Raising a lower bound one three-body moment at a time: one B–S σ bond and one S–H σ bond of the molecule OCB(O)S

The molecule CH₅BO₂S (SMILES OCB(O)S, with its heavy atoms numbered from the left). Bond lengths in Å: B–S 1.80; S–H10 1.32. We keep 4 electrons in 4 delocalized RHF/6-31G orbitals, named by their main parts, and freeze the other 44. Filled in the mean field: 1 = σ(B–S) + σ(S–H10), 2 = σ(B–S) − σ(S–H10). Empty: 3 = σ*(S–H10), 4 = σ*(B–S).

Let a_p and b_p remove an up and a down electron from orbital p, and E_pq = a_p†a_q + b_p†b_q. Then H = Σ h_pq E_pq + ½ Σ (pq|rs) (E_pq E_rs − δ_qr E_ps) is defined by these rounded integrals, with h_pq = h_qp and (pq|rs) = (qp|rs) = (rs|pq). Any others are set to zero. That can drop small repulsion integrals. With that and the rounding, this H is only a model of the active space. Energies are in millihartree.
h11 = −2236, h22 = −1847, h33 = −1253, h44 = −1128, h12 = 10, h13 = −64, h14 = 145, h23 = 14, h24 = 29, h34 = 50
(11|11) = 552, (11|22) = 464, (11|33) = 444, (11|44) = 449, (22|22) = 456, (22|33) = 445, (22|44) = 400, (33|33) = 509, (33|44) = 345, (44|44) = 466
(12|12) = 116, (13|13) = 54, (14|14) = 72, (23|23) = 101, (24|24) = 54, (34|34) = 33
(11|12) = 2, (11|13) = 27, (11|14) = −57, (11|23) = 10, (11|34) = −22, (22|12) = −11, (22|13) = −3, (22|14) = −26, (22|24) = −16, (22|34) = −9, (33|12) = −81, (33|13) = −37, (33|14) = −35, (33|23) = 37, (33|24) = −48, (33|34) = −44, (44|12) = 69, (44|13) = 41, (44|14) = −5, (44|23) = −15, (44|24) = 41, (44|34) = 25
(12|13) = 34, (12|14) = 12, (12|23) = −42, (12|24) = 36, (12|34) = 47, (13|14) = −19, (13|23) = −51, (13|24) = 22, (13|34) = 16, (14|23) = 36, (14|24) = 38, (14|34) = 17, (23|24) = 6, (23|34) = −32, (24|34) = 18

E₀ is the lowest energy of this finite-basis H for N↑ = 2 up and N↓ = 2 down electrons. Write u_p = a_p†a_p and d_p = b_p†b_p for the occupations. ⟨H⟩ is linear in the moments, the expectation values of normal-ordered products, which make up the reduced density matrices (RDMs). As H is real, we can take the state to be real, so that a product and its adjoint have the same moment. We also average every state over exchanging up and down, so that ⟨d1⟩ = ⟨u1⟩ and so on. Minimizing ⟨H⟩ over all values of the moments that meet a chosen set of necessary conditions is a semidefinite program, and gives a lower bound (the variational 2-RDM method, or bootstrap).

The N-representability conditions that we impose are:
- Sum rules: ⟨(N↑ − 2)X⟩ = ⟨(N↓ − 2)X⟩ = 0, where X is 1, a_p†a_q or b_p†b_q.
- Products of occupations have the moments of some probability distribution over determinants. Any other moment has the box bounds ±0.5.
- The square O†O has ⟨O†O⟩ ≥ 0 for every real combination O of the operators in a chosen basis, so that their moment matrix ⟨A†B⟩ is positive semidefinite. It has a block for each way of changing N↑ and N↓, up to exchanging them: a†a (with b†b and 1), a†b, aa, ba, a†a†, a†b†, a and a†. Complete blocks give the P (pair), Q (hole pair) and G (particle–hole) conditions.

This H is small enough to diagonalize, so we do that first. To make a trial state, we take the main kets of the exact lowest state, and optimize and round their amplitudes. This trial state, which we don't normalize, gives an upper bound. In its kets, pq creates the singlet pair a_p†b_q† + a_q†b_p†, and pp creates a_p†b_p†.
ψ = 500|11 22⟩ − 41|11 33⟩ − 19|11 44⟩ − 19|12 33⟩ − 19|22 44⟩ − 14|22 33⟩ + 12|12 44⟩ + 10|12 34⟩ + 6|22 34⟩ + 3|33 44⟩
Its energy is U ≈ −5556.946, and its correlation energy, counted from its first ket, is 23. The orbitals hold 1.99, 1.98, 0.02 and 0.01 electrons. By the gap we mean U minus the lower bound, and by a gain or loss a rise or fall of the lower bound.

Let T be a product that moves one or two electrons, and let Π project on a pattern of occupations of some spin orbitals that T leaves alone, its spectators. The Cauchy–Schwarz inequality gives |⟨ΠT⟩| ≤ √(⟨ΠT†T⟩⟨ΠTT†⟩), which is the condition from a 2×2 moment matrix. For T = a1†a2, say, T†T = u2(1 − u1) and TT† = u1(1 − u2). So the right side has the probabilities of the determinants that ΠT acts on and leads to, and our distribution gives both. With one spectator for a T that moves two electrons, or two for a T that moves one, the left sides for all the patterns share a single new three-body moment z: the average of T times the spectators' occupations. Each confines z to an interval, and if the intervals don't meet, the minimizer is ruled out.

We start with these operators in the basis:
Complete blocks: aa, ba, a†a†, a†b†
The bound is then −5570.84.

At each step we add one three-body moment with its inequalities. A candidate's conflict is the highest lower end of its intervals minus the lowest upper end, which is never positive in a true state. We work it out for every new moment whose patterns can all occur. Where it is positive, we shortlist the moments with the largest conflicts, the best by a cheap score that uses ψ, and a few at random. We try each candidate by solving again, and keep the best. Those that we show or work through are picked afterwards: the winner, and a random sample of the others. Choices are made before rounding, and ties or very near ties are broken arbitrarily. Gains, losses and computed bounds follow from the rounded gaps, so a very small gain or loss shows as zero. Moments, matrix entries, weights and other diagnostics are each rounded from unrounded values, so they can disagree in the last digits, or show as zero when small. Numbers are computed in floating point unless they are called proved. Proved bounds are rounded outwards, and the windows between them come from the printed numbers, as do percentages. By the minimizer we mean the optimal moments, taken near their analytic centre if they aren't unique.

Step 1. The gap is 13.89. We try 14 candidates, and show 7.
The off-diagonal moments that lower the minimizer's energy most, relative to ψ, are ⟨a1†b2†b3a4⟩ = −0.08 (−0.02 in ψ; coefficient 144 in ⟨H⟩, counting every term with this moment), ⟨a1†a2†a4a3⟩ = 0.10 (0.00 in ψ; coefficient −56 in ⟨H⟩), ⟨a1†b1†b4a4⟩ = −0.08 (−0.04 in ψ; coefficient 144 in ⟨H⟩) and ⟨a1†b2†b4a4⟩ = −0.040 (−0.024 in ψ; coefficient 152 in ⟨H⟩).
The minimizer's likeliest determinants, leaving out mirror images, have these probabilities (and in ψ): u1u2d1d2 0.99 (0.98), u3u4d3d4 0.011 (0.0000).
(a) Take T = a1†a3 and z = ⟨u2d2T⟩. The minimizer has ⟨T⟩ = −0.00318 (0.0000 in ψ; coefficient −256 in ⟨H⟩), ⟨u2T⟩ = −0.00402 (0.000 in ψ; coefficient 156 in ⟨H⟩) and ⟨d2T⟩ = −0.00308 (0.0000 in ψ; coefficient −12 in ⟨H⟩).
For u2 = 1 and d2 = 1, |z| ≤ √(0.00005779 × 0.989) = 0.00756.
For u2 = 1 and d2 = 0, |⟨u2T⟩ − z| ≤ √(0 × 0) = 0.00000, so −0.00402 ≤ z ≤ −0.00402.
For u2 = 0 and d2 = 1, |⟨d2T⟩ − z| ≤ √(0 × 0) = 0.00000, so −0.00308 ≤ z ≤ −0.00308.
For u2 = 0 and d2 = 0, |⟨T⟩ − ⟨u2T⟩ − ⟨d2T⟩ + z| ≤ √(0.01063 × 0.000108) = 0.00107, so −0.00499 ≤ z ≤ −0.00285.
The conflict is 0.00094, and adding z gains 0.07.
(b) Take T = a1†a2†a4a3 and z = ⟨d1T⟩. The minimizer has ⟨T⟩ = 0.103 (0.00 in ψ; coefficient −56 in ⟨H⟩).
For d1 = 1, |z| ≤ √(0 × 0.99) = 0.000.
For d1 = 0, |⟨T⟩ − z| ≤ √(0.011 × 0) = 0.000, so 0.103 ≤ z ≤ 0.103.
The conflict is 0.103, and adding z gains 4.30.
Other candidates:
T | spectators | conflict | gain
a1†a2†a4a3 | d2 | 0.10 | 4.41
a1†a2†a4a3 | d3 | 0.10 | 4.41
a1†b1†b4a4 | u2 | 0.067 | 2.83
a1†b2†b3a4 | u3 | 0.084 | 3.44
a2†b2†b3a3 | u1 | 0.070 | 2.50
We keep T = a1†a2†a4a3 with spectator d3.

Step 2. The gap is 9.48. We try 15 candidates, and show 9.
(a) Take T = a1†b2†b3a3 and z = ⟨d1T⟩. The minimizer has ⟨T⟩ = 0.037 (0.0375 in ψ; coefficient −204 in ⟨H⟩).
For d1 = 1, |z| ≤ √(0 × 0.99) = 0.000.
For d1 = 0, |⟨T⟩ − z| ≤ √(0.0077 × 0) = 0.000, so 0.037 ≤ z ≤ 0.037.
The conflict is 0.037, and adding z gains 0.40.
(b) Take T = a1†b2†b3a4 and z = ⟨d1T⟩. The minimizer has ⟨T⟩ = −0.071 (−0.02 in ψ; coefficient 144 in ⟨H⟩).
For d1 = 1, |z| ≤ √(0 × 0.99) = 0.000.
For d1 = 0, |⟨T⟩ − z| ≤ √(0.0079 × 0) = 0.000, so −0.071 ≤ z ≤ −0.071.
The conflict is 0.071, and adding z gains 2.57.
Other candidates:
T | spectators | conflict | gain
a1†b2†b3a3 | u4 | 0.037 | 0.39
a1†b2†b3a4 | u2 | 0.057 | 1.60
a1†b2†b3a4 | u3 | 0.057 | 1.60
a1†b2†b3a4 | d4 | 0.071 | 2.57
a2†b2†b3a3 | u4 | 0.033 | 1.11
a2†b3†b4a3 | u1 | 0.00023 | 0.01
a3†b3†b4a4 | u2 | 0.0033 | 0.46
We keep T = a1†b2†b3a4 with spectator d1.

Step 3. The gap is 6.91. We try 14 candidates, and show 8.
Off the diagonal, the energy is lowered most by ⟨a1†b2†b4a3⟩ = −0.052 (−0.020 in ψ; coefficient 88 in ⟨H⟩), ⟨u2a1†a4⟩ = 0.011 (0.000 in ψ; coefficient −248 in ⟨H⟩), ⟨a1†b1†b4a4⟩ = −0.052 (−0.038 in ψ; coefficient 144 in ⟨H⟩) and ⟨a1†b1†b4a3⟩ = 0.039 (0.012 in ψ; coefficient −76 in ⟨H⟩).
(a) Take T = a2†b2†b3a3 and z = ⟨u1T⟩. The minimizer has ⟨T⟩ = −0.0829 (−0.0809 in ψ; coefficient 202 in ⟨H⟩).
For u1 = 1, |z| ≤ √(0.004361 × 0.987) = 0.0656.
For u1 = 0, |⟨T⟩ − z| ≤ √(0.0057 × 0) = 0.0000, so −0.0829 ≤ z ≤ −0.0829.
The conflict is 0.0173, and adding z gains 0.33.
(b) Take T = a3†b4†b3a4 and z = ⟨u1T⟩. The minimizer has ⟨T⟩ = 0.0061 (0.001 in ψ; coefficient 66 in ⟨H⟩).
For u1 = 1, |z| ≤ √(0 × 0.0000087) = 0.0000.
For u1 = 0, |⟨T⟩ − z| ≤ √(0.0000087 × 0) = 0.0000, so 0.0061 ≤ z ≤ 0.0061.
The conflict is 0.0061, and adding z gains 1.60.
Other candidates:
T | spectators | conflict | gain
a1†b1†b4a3 | u2 | 0.039 | 1.00
a1†b2†b3a3 | u2 | 0.040 | 0.74
a1†b2†b3a3 | u4 | 0.040 | 0.74
a1†b2†b4a3 | u4 | 0.052 | 1.23
a1†b2†b4a3 | d1 | 0.035 | 0.67
a1†b2†b4a3 | d3 | 0.035 | 0.67
We keep T = a3†b4†b3a4 with spectator u1.

Step 4. The gap is 5.31. We try 14 candidates, and show 9.
The minimizer's likeliest determinants, leaving out mirror images, have these probabilities (and in ψ): u1u2d1d2 0.99 (0.98), u3u4d3d4 0.0051 (0.0000), u1u3d1d3 0.0031 (0.0066), u1u3d3d4 0.0008 (0.0000), u2u3d2d3 0.0008 (0.0008), u1u4d3d4 0.0004 (0.0000), u2u4d3d4 0.0003 (0.0000).
Take T = a1†b2†b3a3 and z = ⟨u4T⟩. The minimizer has ⟨T⟩ = 0.037 (0.0375 in ψ; coefficient −204 in ⟨H⟩).
For u4 = 1, |z| ≤ √(0.0060 × 0) = 0.000.
For u4 = 0, |⟨T⟩ − z| ≤ √(0 × 0.99) = 0.000, so 0.037 ≤ z ≤ 0.037.
The conflict is 0.037, and adding z gains 0.17.
Other candidates:
T | spectators | conflict | gain
a1†a4 | u2, d2 | 0.011 | 0.04
a1†a4 | u3, d2 | 0.011 | 0.04
a1†b1†b2a2 | u4 | 0.0010 | 0.04
a1†b1†b4a4 | u2 | 0.033 | 0.60
a1†b1†b4a4 | u3 | 0.033 | 0.60
a1†b2†b3a3 | u2 | 0.037 | 0.17
a2†b2†b3a3 | u1 | 0.021 | 0.31
a2†b2†b3a3 | u4 | 0.021 | 0.31
We keep T = a1†b1†b4a4 with spectator u2.

Step 5. The gap is 4.71. We try 14 candidates, and show 10.
Off the diagonal, the energy is lowered most by ⟨u2a1†a4⟩ = 0.009 (0.000 in ψ; coefficient −248 in ⟨H⟩), ⟨a1†a2†a4a3⟩ = 0.04 (0.00 in ψ; coefficient −56 in ⟨H⟩), ⟨a1†b2†b3a4⟩ = −0.033 (−0.020 in ψ; coefficient 144 in ⟨H⟩) and ⟨a1†b1†b4a3⟩ = 0.030 (0.012 in ψ; coefficient −76 in ⟨H⟩).
(a) Take T = a1†b1†b3a3 and z = ⟨u4T⟩. The minimizer has ⟨T⟩ = −0.035 (−0.028 in ψ; coefficient 108 in ⟨H⟩).
For u4 = 1, |z| ≤ √(0.0028 × 0) = 0.000.
For u4 = 0, |⟨T⟩ − z| ≤ √(0 × 0.99) = 0.000, so −0.035 ≤ z ≤ −0.035.
The conflict is 0.035, and adding z gains 0.07.
(b) Take T = a1†b1†b4a3 and z = ⟨u2T⟩. The minimizer has ⟨T⟩ = 0.030 (0.012 in ψ; coefficient −76 in ⟨H⟩).
For u2 = 1, |z| ≤ √(0 × 0.99) = 0.000.
For u2 = 0, |⟨T⟩ − z| ≤ √(0.0041 × 0) = 0.000, so 0.030 ≤ z ≤ 0.030.
The conflict is 0.030, and adding z gains 0.58.
Other candidates:
T | spectators | conflict | gain
a3†a4 | u2, d1 | 0.00046 | 0.01
a1†b1†b3a3 | u2 | 0.035 | 0.07
a1†b1†b4a3 | u4 | 0.030 | 0.58
a1†b2†b3a3 | u2 | 0.013 | 0.17
a1†b2†b3a3 | u4 | 0.013 | 0.17
a1†b2†b4a3 | u4 | 0.018 | 0.14
a1†b2†b4a4 | d1 | 0.024 | 0.32
a2†b2†b4a4 | u1 | 0.036 | 0.44
We keep T = a1†b1†b4a3 with spectator u2.

Step 6. The gap is 4.13. We try 14 candidates, and show 6.
(a) Take T = a1†a4 and z = ⟨u2d4T⟩. The minimizer has ⟨T⟩ = 0.0054 (0.000 in ψ; coefficient 580 in ⟨H⟩), ⟨u2T⟩ = 0.0099 (0.000 in ψ; coefficient −248 in ⟨H⟩) and ⟨d4T⟩ = −0.0004 (0.0000 in ψ; coefficient −20 in ⟨H⟩).
For u2 = 1 and d4 = 1, |z| ≤ √(0.0015 × 0) = 0.0000.
For u2 = 1 and d4 = 0, |⟨u2T⟩ − z| ≤ √(0.0000052 × 0.99) = 0.0023, so 0.0076 ≤ z ≤ 0.0122.
For u2 = 0 and d4 = 1, |⟨d4T⟩ − z| ≤ √(0.0035 × 0.00095) = 0.0018, so −0.0022 ≤ z ≤ 0.0014.
For u2 = 0 and d4 = 0, |⟨T⟩ − ⟨u2T⟩ − ⟨d4T⟩ + z| ≤ √(0.00132 × 0.0061) = 0.0028, so 0.0013 ≤ z ≤ 0.0069.
The conflict is 0.0076, and adding z gains 0.03.
(b) Take T = a2†b2†b4a4 and z = ⟨u1T⟩. The minimizer has ⟨T⟩ = −0.038 (−0.0376 in ψ; coefficient 108 in ⟨H⟩).
For u1 = 1, |z| ≤ √(0.00011 × 0.99) = 0.010.
For u1 = 0, |⟨T⟩ − z| ≤ √(0.0023 × 0.0000049) = 0.000, so −0.038 ≤ z ≤ −0.038.
The conflict is 0.028, and adding z gains 0.26.
Other candidates:
T | spectators | conflict | gain
a1†a4 | u3, d1 | 0.0076 | 0.03
a1†b1†b2a2 | u4 | 0.0025 | 0.06
a1†b1†b3a3 | u4 | 0.017 | 0.10
a2†b2†b4a4 | u3 | 0.028 | 0.26
We keep T = a2†b2†b4a4 with spectator u1.

Step 7. The gap is 3.87. We try 17 candidates, and show 8.
Off the diagonal, the energy is lowered most by ⟨u2a1†a4⟩ = 0.010 (0.000 in ψ; coefficient −248 in ⟨H⟩), ⟨a1†a2†a4a3⟩ = 0.035 (0.000 in ψ; coefficient −56 in ⟨H⟩), ⟨a1†b2†b3a4⟩ = −0.033 (−0.020 in ψ; coefficient 144 in ⟨H⟩) and ⟨d1a1†a4⟩ = 0.007 (0.000 in ψ; coefficient −228 in ⟨H⟩).
The minimizer's likeliest determinants, leaving out mirror images, have these probabilities (and in ψ): u1u2d1d2 0.98 (0.98), u1u3d1d3 0.0055 (0.0066), u3u4d3d4 0.0013 (0.0000), u1u4d1d4 0.0012 (0.0014), u2u4d3d4 0.0012 (0.0000), u1u3d3d4 0.0011 (0.0000), u1u3d2d3 0.0006 (0.0014).
(a) Take T = a1†b2†b4a3 and z = ⟨d1T⟩. The minimizer has ⟨T⟩ = −0.0188 (−0.0198 in ψ; coefficient 88 in ⟨H⟩).
For d1 = 1, |z| ≤ √(0 × 0.98) = 0.0000.
For d1 = 0, |⟨T⟩ − z| ≤ √(0.0016 × 0.0000035) = 0.0001, so −0.0189 ≤ z ≤ −0.0187.
The conflict is 0.0187, and adding z gains 0.01.
(b) Take T = a1†b2†b4a3 and z = ⟨d3T⟩. The minimizer has ⟨T⟩ = −0.0188 (−0.0198 in ψ; coefficient 88 in ⟨H⟩).
For d3 = 1, |z| ≤ √(0.0016 × 0.0000035) = 0.0001.
For d3 = 0, |⟨T⟩ − z| ≤ √(0 × 0.98) = 0.0000, so −0.0188 ≤ z ≤ −0.0188.
The conflict is 0.0187, and adding z gains 0.01.
Other candidates:
T | spectators | conflict | gain
a1†a4 | u2, d1 | 0.0079 | 0.03
a2†a4 | u1, d2 | 0.0030 | 0.00
a1†b2†b4a4 | d1 | 0.032 | 0.09
a1†b2†b4a4 | d3 | 0.032 | 0.09
a1†b3†b1a3 | u4 | 0.00082 | 0.02
a1†b4†b2a3 | d1 | 0.0013 | 0.04
We keep T = a1†b2†b4a4 with spectator d1.

Step 8. The gap is 3.78. We try 16 candidates, and show 7.
Take T = a1†a2†a4a3 and z = ⟨d2T⟩. The minimizer has ⟨T⟩ = 0.0360 (0.00 in ψ; coefficient −56 in ⟨H⟩).
For d2 = 1, |z| ≤ √(0.000668 × 0.985) = 0.0257.
For d2 = 0, |⟨T⟩ − z| ≤ √(0.0032 × 0.0000034) = 0.0001, so 0.0359 ≤ z ≤ 0.0361.
The conflict is 0.0102, and adding z gains 0.28.
Other candidates:
T | spectators | conflict | gain
a1†a4 | u2, d4 | 0.0084 | 0.03
a1†a4 | d1, d2 | 0.0060 | 0.01
a1†a4 | d3, d4 | 0.0068 | 0.01
a1†b2†b3a3 | u2 | 0.0073 | 0.00
a1†b2†b3a3 | u4 | 0.0073 | 0.00
a1†b4†b2a3 | d1 | 0.00050 | 0.00
We keep T = a1†a2†a4a3 with spectator d2.

Step 9. The gap is 3.50. We try 15 candidates, and show 8.
Off the diagonal, the energy is lowered most by ⟨a1†b2†b3a4⟩ = −0.036 (−0.020 in ψ; coefficient 144 in ⟨H⟩), ⟨u2a1†a4⟩ = 0.009 (0.000 in ψ; coefficient −248 in ⟨H⟩), ⟨a1†a2†a4a3⟩ = 0.04 (0.00 in ψ; coefficient −56 in ⟨H⟩) and ⟨d1a1†a4⟩ = 0.006 (0.000 in ψ; coefficient −228 in ⟨H⟩).
(a) Take T = a1†a2 and z = ⟨u4d1T⟩. The minimizer has ⟨T⟩ = 0.00249 (0.00279 in ψ; coefficient 40 in ⟨H⟩), ⟨d1T⟩ = 0.00131 (0.0022 in ψ; coefficient 8 in ⟨H⟩) and ⟨u4T⟩ = −0.00126 (−0.00156 in ψ; coefficient 124 in ⟨H⟩).
For u4 = 1 and d1 = 1, |z| ≤ √(0.0000024 × 0.00053) = 0.00004.
For u4 = 1 and d1 = 0, |⟨u4T⟩ − z| ≤ √(0.00157 × 0.000723) = 0.00107, so −0.00233 ≤ z ≤ −0.00019.
For u4 = 0 and d1 = 1, |⟨d1T⟩ − z| ≤ √(0.000995 × 0.00456) = 0.00213, so −0.00082 ≤ z ≤ 0.00344.
For u4 = 0 and d1 = 0, |⟨T⟩ − ⟨d1T⟩ − ⟨u4T⟩ + z| ≤ √(0.001098 × 0.00229) = 0.00159, so −0.00403 ≤ z ≤ −0.00085.
The conflict is 0.00081, and adding z gains 0.05.
(b) Take T = a1†b3†b1a3 and z = ⟨u4T⟩. The minimizer has ⟨T⟩ = 0.00113 (0.0000 in ψ; coefficient 108 in ⟨H⟩).
For u4 = 1, |z| ≤ √(0.00072 × 0.00072) = 0.00072.
For u4 = 0, |⟨T⟩ − z| ≤ √(0.00000042 × 0) = 0.00000, so 0.00113 ≤ z ≤ 0.00113.
The conflict is 0.00041, and adding z gains 0.01.
Other candidates:
T | spectators | conflict | gain
a1†a4 | u2, d4 | 0.0076 | 0.02
a1†a4 | d1, d2 | 0.0055 | 0.01
a1†b2†b3a4 | u2 | 0.0079 | 0.03
a1†b2†b3a4 | u3 | 0.0079 | 0.03
a2†b2†b3a3 | u1 | 0.0071 | 0.02
a2†b2†b3a3 | u4 | 0.0071 | 0.02
We keep T = a1†a2 with spectators u4 and d1.

Step 10. The gap is 3.45. We try 15 candidates, and show 9.
The minimizer's likeliest determinants, leaving out mirror images, have these probabilities (and in ψ): u1u2d1d2 0.98 (0.98), u1u3d1d3 0.0051 (0.0066), u1u3d3d4 0.0014 (0.0000), u2u4d2d4 0.0008 (0.0014), u2u4d3d4 0.0008 (0.0000), u2u3d2d3 0.0007 (0.0008), u1u4d3d4 0.0007 (0.0000).
(a) Take T = a1†a4 and z = ⟨d3d4T⟩. The minimizer has ⟨T⟩ = 0.0053 (0.000 in ψ; coefficient 580 in ⟨H⟩), ⟨d3T⟩ = −0.0010 (0.0000 in ψ; coefficient −140 in ⟨H⟩) and ⟨d4T⟩ = −0.0003 (0.00000 in ψ; coefficient −20 in ⟨H⟩).
For d3 = 1 and d4 = 1, |z| ≤ √(0.00100 × 0.0014) = 0.0012.
For d3 = 1 and d4 = 0, |⟨d3T⟩ − z| ≤ √(0.00196 × 0.0056) = 0.0033, so −0.0043 ≤ z ≤ 0.0023.
For d3 = 0 and d4 = 1, |⟨d4T⟩ − z| ≤ √(0.0023 × 0.0000067) = 0.0001, so −0.0004 ≤ z ≤ −0.0002.
For d3 = 0 and d4 = 0, |⟨T⟩ − ⟨d3T⟩ − ⟨d4T⟩ + z| ≤ √(0 × 0.98) = 0.0000, so −0.0066 ≤ z ≤ −0.0066.
The conflict is 0.0062, and adding z gains 0.01.
(b) Take T = a3†a4 and z = ⟨d1d4T⟩. The minimizer has ⟨T⟩ = −0.00099 (−0.00133 in ψ; coefficient 200 in ⟨H⟩), ⟨d1T⟩ = −0.00099 (−0.0003 in ψ; coefficient −88 in ⟨H⟩) and ⟨d4T⟩ = 0.00072 (0.00050 in ψ; coefficient 100 in ⟨H⟩).
For d1 = 1 and d4 = 1, |z| ≤ √(0.00048 × 0.00000087) = 0.00002.
For d1 = 1 and d4 = 0, |⟨d1T⟩ − z| ≤ √(0.0000067 × 0.0056) = 0.00019, so −0.00118 ≤ z ≤ −0.00080.
For d1 = 0 and d4 = 1, |⟨d4T⟩ − z| ≤ √(0.00232 × 0.001962) = 0.00213, so −0.00141 ≤ z ≤ 0.00285.
For d1 = 0 and d4 = 0, |⟨T⟩ − ⟨d1T⟩ − ⟨d4T⟩ + z| ≤ √(0.00000087 × 0.0013) = 0.00003, so 0.00069 ≤ z ≤ 0.00075.
The conflict is 0.00149, and adding z gains 0.09.
Other candidates:
T | spectators | conflict | gain
a1†a2 | u3, d3 | 0.00082 | 0.06
a1†a4 | u2, d1 | 0.0048 | 0.00
a1†a4 | u2, d4 | 0.0059 | 0.01
a1†a4 | u3, d4 | 0.0059 | 0.01
a1†a4 | d1, d2 | 0.0054 | 0.01
a1†b2†b1a2 | u4 | 0.0017 | 0.04
a1†b2†b3a4 | u3 | 0.0090 | 0.05
We keep T = a3†a4 with spectators d1 and d4.

With 10 three-body moments, the bound is −5560.31 and the gap is 3.36. We stop here to keep the program small. This is what each of the earlier moments is now worth:
T | spectators | gain when added | loss if removed now
a1†a2†a4a3 | d3 | 4.41 | 0.00
a1†b2†b3a4 | d1 | 2.57 | 1.25
a3†b4†b3a4 | u1 | 1.60 | 1.07
a1†b1†b4a4 | u2 | 0.60 | 1.04
a1†b1†b4a3 | u2 | 0.58 | 0.01
a2†b2†b4a4 | u1 | 0.26 | 0.21
a1†b2†b4a4 | d1 | 0.09 | 0.31
a1†a2†a4a3 | d2 | 0.28 | 0.21
a1†a2 | u4, d1 | 0.05 | 0.05
Adding all the 230 other such moments whose patterns can all occur would leave a gap of 2.172.
For comparison, complete P, Q and G conditions with our distribution over determinants but none of these inequalities would leave a gap of 0.749. Adding the T1 and T2 conditions as well, ⟨O†O + OO†⟩ ≥ 0 for every cubic O, would leave 0.184.

The sum-of-squares certificate for the conditions that we chose, rounded to rational numbers and verified in exact arithmetic, proves E₀ ≥ −5560.31.

With the trial state, we have proved −5560.31 ≤ E₀ ≤ −5556.94, a window of 3.37, or 15% of ψ's correlation energy. Our earlier diagonalization gave E₀ ≈ −5557.13, so the lower bound is off by 3.18 and the upper by 0.19.